Sum-rule bounds on the frontier π polarizability of nicotinic acid

Nicotinic acid, C₆H₅NO₂, has the SMILES OC(=O)c1cccnc1, whose order numbers its heavy atoms. It is held planar, with these (y, z) in Å: O1 (−0.97, −2.53), C2 (0.26, −1.95), O3 (1.28, −2.60), C4 (0.19, −0.46), C5 (−1.01, 0.25), C6 (−0.96, 1.64), C7 (0.29, 2.26), N8 (1.46, 1.59), C9 (1.39, 0.26), H on O1 (−0.81, −3.49). The other hydrogens lie on the outer bisectors, with C–H = 1.09 Å. Ĥ is the Coulomb Hamiltonian of 8 of its 10 valence π electrons (56 electrons in all are frozen) in 8 orbitals: π₂² π₃² π₄² π₅² of Hartree–Fock (RHF) in 6-31G, and the 4 virtual π combinations closest to the STO-3G space. Its rounded integrals define a finite-basis problem, not the continuum one. Energies are in Eh, with totals counted from E(RHF) = −434.116 Eh. The Fock levels are π₂ −0.559 (24% on N8), π₃ −0.498 (47% on O3), π₄ −0.402 (33% on C5), π₅ −0.371 (29% on C6), π₆ 0.134 (23% on C7), π₇ 0.190 (33% on C9), π₈ 0.270 (34% on C2) and π₉ 0.432 (22% on C4). Percentages are uncertified weights of orbitals on atoms and, below, of vectors in excitations i → a of the RHF determinant (only the largest are listed).

ψ is the lowest of 1764 ¹A′ states (in Cs). An excited state n, at ω above it, has strength s = |⟨n|Z|ψ⟩|², where Z sums the electrons' coordinates. Bound α_zz = 2Σs/ω, and likewise α_yy, in atomic units, from the sums m_k = Σsωᵏ, which are expectation values in ψ, and a sharp floor under ω. Bounds are rounded outwards. Widths are taken from the printed bounds; other table entries, intermediate steps and diagnostics use unrounded values.

Z takes ψ into 1763 excited ¹A′ states, as 42% π₅ → π₆, 24% π₄ → π₇ and 13% π₄ → π₆. The lowest (25% π₅ → π₇) has ω ≥ Δ = 0.230. Both ψ and Δ come from an untimed diagonalization, and are then verified. The sums are m₀ = 5.82857, m₁ = 2.31286, m₂ = 0.966396 and m₃ = 0.441989. Putting every ω at Δ gives Unsöld's α_zz ≤ 2m₀/Δ = 11.657/0.230 ≈ 50.7. The mean is a₁ = m₁/m₀ = 0.39681, so by convexity α_zz ≥ 11.657/0.39681 ≈ 29.3. With the variance b₁² = m₂/m₀ − a₁² ≈ 0.00834, the worst case is a 2×2 matrix with elements a₁, b₁ and a* that has one level at Δ. That needs a* = 0.230 + 0.00834/(0.39681 − 0.230) ≈ 0.2800, so α_zz ≤ 11.657/(0.39681 − 0.00834/0.2800) ≈ 31.8. From m₃ the true element is a₂ ≈ 0.8066, and 11.657/(0.39681 − 0.00834/0.8066) ≈ 30.16 is a lower bound again. In general the sums through m_2k fix k Lanczos steps, and α_zz = 2m₀/(a₁ − b₁²/(a₂ − b₂²/…)). As the derivatives of 1/ω alternate in sign, this is too low when cut off after a_k (Gauss), and too high when closed by the a* that puts a pole at Δ (Radau):
k | a_k | b_k | a* | α_zz ≥ | ≤ | width/middle
1 | 0.3968 | 0.09133 | 0.2800 | 29.3 | 31.8 | 8.2%
2 | 0.8066 | 0.3261 | 0.4319 | 30.16 | 30.53 | 1.2%
3 | 0.8999 | 0.4648 | 0.6915 | 30.302 | 30.399 | 0.32%
4 | 1.398 | 0.6189 | 0.7721 | 30.337 | 30.366 | 0.096%
5 | 1.750 | 0.7682 | 0.8334 | 30.3459 | 30.3547 | 0.029%

The 5 steps take 14 ms. At k = 2, Gauss puts the rounded strengths 5.576 at 0.377 and 0.253 at 0.826, and Radau 0.447 at 0.230, 5.284 at 0.400 and 0.098 at 1.006. The uncertified spectrum's main lines are 1.88 at 0.337 (55% π₅ → π₆), 1.05 at 0.409 (48% π₄ → π₇) and 1.37 at 0.416 (33% π₅ → π₇). Radau's pole at Δ gives 13% of its bound, but the real level only 1.6% of α_zz. The upper side has 48% of the unrounded slack. The oscillator strengths sum to 2m₁ = 4.63, against 8 active electrons.

Y takes ψ into 1763 excited ¹A′ states, as 20% π₄ → π₆, 20% π₅ → π₇ and 11% π₃ → π₈. The lowest (25% π₅ → π₇) has ω ≥ Δ = 0.230. Here m₀ = 5.970, so α_yy ≤ 11.94/0.230 ≈ 52.0, and then:
k | a_k | b_k | a* | α_yy ≥ | ≤ | width/middle
1 | 0.4684 | 0.09399 | 0.2671 | 25.4 | 27.5 | 7.9%
2 | 0.7964 | 0.2955 | 0.3950 | 26.11 | 26.36 | 0.95%
3 | 0.8927 | 0.3717 | 0.5077 | 26.202 | 26.251 | 0.19%

By each table's last row, the difference α_zz − α_yy lies in [4.0949, 4.1527], and its sign is settled at k = 1. At a frequency ν < 0.230, 2/ω becomes 1/(ω − ν) + 1/(ω + ν). At k = 5, the ν² coefficient of α_zz lies in [219.8, 221.7], and α_zz(ν) in:
ν | k = 1 | k = 2 | k = 5
0.069 | [30.2, 33.5] | [31.18, 31.72] | [31.432, 31.453]
0.14 | [33.5, 40.9] | [34.8, 36.6] | [35.43, 35.57]
0.21 | [40.8, 96.1] | [43.4, 60.1] | [45.2, 48.4]